Barta and Temple with polynomials for a Coulomb-plus-quadratic potential in a ball

(a) A particle in the unit ball, with ψ = 0 on the boundary, has H = −∇² + V with V = −3/r − 4r² (ħ²/2m = 1). E₀ is its lowest energy. Enclose E₀.
(b) As in (a), with V = −4/r − 4r².
(c) As in (a), with V = −6/r − 4r².

Bounds are rounded outwards (lower ones down, upper ones up), the second level without V is rounded down, and energy variances are rounded up. Gaps and percentages come from the rounded numbers as printed.

(a) The ground state has no node, so work among radial states. Here ∇²ψ = ψ″ + 2ψ′/r, with weight r².

If ψ > 0 inside, Barta's inequality gives E₀ ≥ inf U, where U = Hψ/ψ.

For ψ = (1 − r)(1 − r/2) = 1 − 3r/2 + r²/2, Hψ = 3/2 − 3r/2 − 4r² + 6r³ − 2r⁴, and
  (2 − r)(U + 1) = 5 − r − 8r² + 4r³ = (1 − r)[4r(1 − r) + 5] ≥ 0
so E₀ ≥ −1.

For ψ = (1 − r)(1 − r/2 + r²/12) = 1 − 3r/2 + 7r²/12 − r³/12, Hψ = 1 − 3r/4 − 15r²/4 + 6r³ − 7r⁴/3 + r⁵/3, and
  (1 − r)(12 − 6r + r²)(U − 18/25) = 84/25 + 99r/25 − 1251r²/25 + 1818r³/25 − 28r⁴ + 4r⁵ = (r − 3/5)²[4r(r − 29/10)² + 211/25 + 49r/5] + 2(r − 2/5)² + 1/625 + 31r/625 ≥ 0
so E₀ ≥ 18/25 = 0.72.

Without V the second level of this sector is 4π² > 39. As for hydrogen, −(1/4)∇² − 3/r ≥ −(3/2)²/(1/4) = −9, which leaves 3/4 of the kinetic energy. As
  V + 3/r + 4 = 4 − 4r² = 4(1 − r²) ≥ 0
H's second level is E₁ ≥ 117/4 − 9 − 4 > 16 = ρ. If E₁ ≥ ρ, then (H − E₀)(H − ρ) ≥ 0, so a state of mean energy η < ρ and variance σ² gives Temple's bounds η − σ²/(ρ − η) ≤ E₀ ≤ η.

For ψ = 1 − 3r/2 + r²/2, (H − 1)ψ = 1/2 − 9r²/2 + 6r³ − 2r⁴. Averaging over the normalized measure, ⟨rⁿ⟩ = 3/(n + 3). Then
  ‖ψ‖² = ⟨1 − 3r + 13r²/4 − 3r³/2 + r⁴/4⟩ = 1 − 9/4 + 39/20 − 3/4 + 3/28 = 2/35
  (ψ, (H − 1)ψ) = ⟨1/2 − 3r/4 − 17r²/4 + 51r³/4 − 53r⁴/4 + 6r⁵ − r⁶⟩ = 1/2 − 9/16 − 51/20 + 51/8 − 159/28 + 9/4 − 1/3 = 1/1680
  ‖(H − 1)ψ‖² = ⟨1/4 − 9r²/2 + 6r³ + 73r⁴/4 − 54r⁵ + 54r⁶ − 24r⁷ + 4r⁸⟩ = 1/4 − 27/10 + 3 + 219/28 − 81/4 + 18 − 36/5 + 12/11 = 19/1540
so η = 1 + (1/1680)/(2/35) = 97/96 and σ² = (19/1540)/(2/35) − (1/96)² < 0.216. Thus E₀ ≥ 97/96 − 0.216/(16 − 97/96) > 0.9960.

So 0.9960 ≤ E₀ ≤ 1.0105, a gap of 0.14% of the kinetic energy (10.4). Numerically (uncertified) E₀ ≈ 1.00283. On the same scale the lower bounds −1.0000, 0.7200 and 0.9960 miss it by 19%, 2.7% and 0.066%, and the upper by 0.074%.

(b) For ψ = (1 − r)(1 − r + r²/2) = 1 − 2r + 3r²/2 − r³/2, Hψ = −1 − 2r² + 8r³ − 6r⁴ + 2r⁵, and
  (1 − r)(2 − 2r + r²)(U + 11/4) = 7/2 − 11r + 17r²/4 + 53r³/4 − 12r⁴ + 4r⁵ = (r − 1/2)²[4r(r − 1)² + 383/96 + r/4] + (625/96)(r − 31/50)² ≥ 0
so E₀ ≥ −11/4 = −2.75.

As for hydrogen, −(1/3)∇² − 4/r ≥ −2²/(1/3) = −12, which leaves 2/3 of the kinetic energy. As
  V + 4/r + 4 = 4 − 4r² = 4(1 − r²) ≥ 0
H's second level is E₁ ≥ 26 − 12 − 4 = 10 = ρ.

For ψ = 1 − 23r/12 + 5r²/4 − r³/3, (H + 2)ψ = −1/(6r) + 13/6 − 29r/6 − r²/6 + 7r³ − 5r⁴ + 4r⁵/3. Averaging over the normalized measure, ⟨rⁿ⟩ = 3/(n + 3). Then
  ‖ψ‖² = ⟨1 − 23r/6 + 889r²/144 − 131r³/24 + 409r⁴/144 − 5r⁵/6 + r⁶/9⟩ = 1 − 23/8 + 889/240 − 131/48 + 409/336 − 5/16 + 1/27 = 79/1890
  (ψ, (H + 2)ψ) = ⟨−1/(6r) + 179/72 − 331r/36 + 427r²/36 + 5r³/9 − 1225r⁴/72 + 355r⁵/18 − 401r⁶/36 + 10r⁷/3 − 4r⁸/9⟩ = −1/4 + 179/72 − 331/48 + 427/60 + 5/18 − 175/24 + 355/48 − 401/108 + 1 − 4/33 = 7/1485
  ‖(H + 2)ψ‖² = ⟨1/(36r²) − 13/(18r) + 227/36 − 188r/9 + 731r²/36 + 605r³/18 − 359r⁴/4 + 466r⁵/9 + 340r⁶/9 − 634r⁷/9 + 131r⁸/3 − 40r⁹/3 + 16r¹⁰/9⟩ = 1/12 − 13/12 + 227/36 − 47/3 + 731/60 + 605/36 − 1077/28 + 233/12 + 340/27 − 317/15 + 131/11 − 10/3 + 16/39 = 13747/540540
so η = −2 + (7/1485)/(79/1890) = −1640/869 and σ² = (13747/540540)/(79/1890) − (98/869)² < 0.596. Thus E₀ ≥ −1640/869 − 0.596/(10 + 1640/869) > −1.938.

So −1.938 ≤ E₀ ≤ −1.887, a gap of 0.46% of the kinetic energy (11.0). Numerically (uncertified) E₀ ≈ −1.8919. On the same scale the lower bounds −2.750 and −1.938 miss it by 7.8% and 0.42%, and the upper by 0.045%.

(c) For ψ = (1 − r)(1 − 2r + 2r²) = 1 − 3r + 4r² − 2r³, Hψ = −6 + 8r² + 12r³ − 16r⁴ + 8r⁵, and
  (1 − r)(1 − 2r + 2r²)(U + 44/3) = 26/3 − 44r + 200r²/3 − 52r³/3 − 16r⁴ + 8r⁵ = (r − 1/3)²[8r(r − 2/3)² + (88/3 − 260r/9)] + (584/27)(r − 1/2)² ≥ 0
so E₀ ≥ −44/3 > −14.67.

As for hydrogen, −(1/2)∇² − 6/r ≥ −3²/(1/2) = −18, which leaves 1/2 of the kinetic energy. As
  V + 6/r + 4 = 4 − 4r² = 4(1 − r²) ≥ 0
H's second level is E₁ ≥ 39/2 − 18 − 4 > −3 = ρ.

For ψ = 1 − 11r/4 + 11r²/4 − r³, (H + 8)ψ = −1/(2r) + 8 − 53r/2 + 24r² + 3r³ − 11r⁴ + 4r⁵. Averaging over the normalized measure, ⟨rⁿ⟩ = 3/(n + 3). Then
  ‖ψ‖² = ⟨1 − 11r/2 + 209r²/16 − 137r³/8 + 209r⁴/16 − 11r⁵/2 + r⁶⟩ = 1 − 33/8 + 627/80 − 137/16 + 627/112 − 33/16 + 1/3 = 2/105
  (ψ, (H + 8)ψ) = ⟨−1/(2r) + 75/8 − 399r/8 + 955r²/8 − 1151r³/8 + 293r⁴/4 + 37r⁵/2 − 177r⁶/4 + 22r⁷ − 4r⁸⟩ = −3/4 + 75/8 − 1197/32 + 573/8 − 1151/16 + 879/28 + 111/16 − 59/4 + 33/5 − 12/11 = −53/12320
  ‖(H + 8)ψ‖² = ⟨1/(4r²) − 8/r + 181/2 − 448r + 4333r²/4 − 1213r³ + 237r⁴ + 791r⁵ − 731r⁶ + 126r⁷ + 145r⁸ − 88r⁹ + 16r¹⁰⟩ = 3/4 − 12 + 181/2 − 336 + 12999/20 − 1213/2 + 711/7 + 2373/8 − 731/3 + 189/5 + 435/11 − 22 + 48/13 = 6427/24024
so η = −8 + (−53/12320)/(2/105) = −5791/704 and σ² = (6427/24024)/(2/105) − (159/704)² < 14. Thus E₀ ≥ −5791/704 − 14/(−3 + 5791/704) > −10.91.

So −10.91 ≤ E₀ ≤ −8.22, a gap of 20% of the kinetic energy (13.4). Numerically (uncertified) E₀ ≈ −8.368. On the same scale the lower bounds −14.67 and −10.91 miss it by 47% and 19%, and the upper by 1.1%.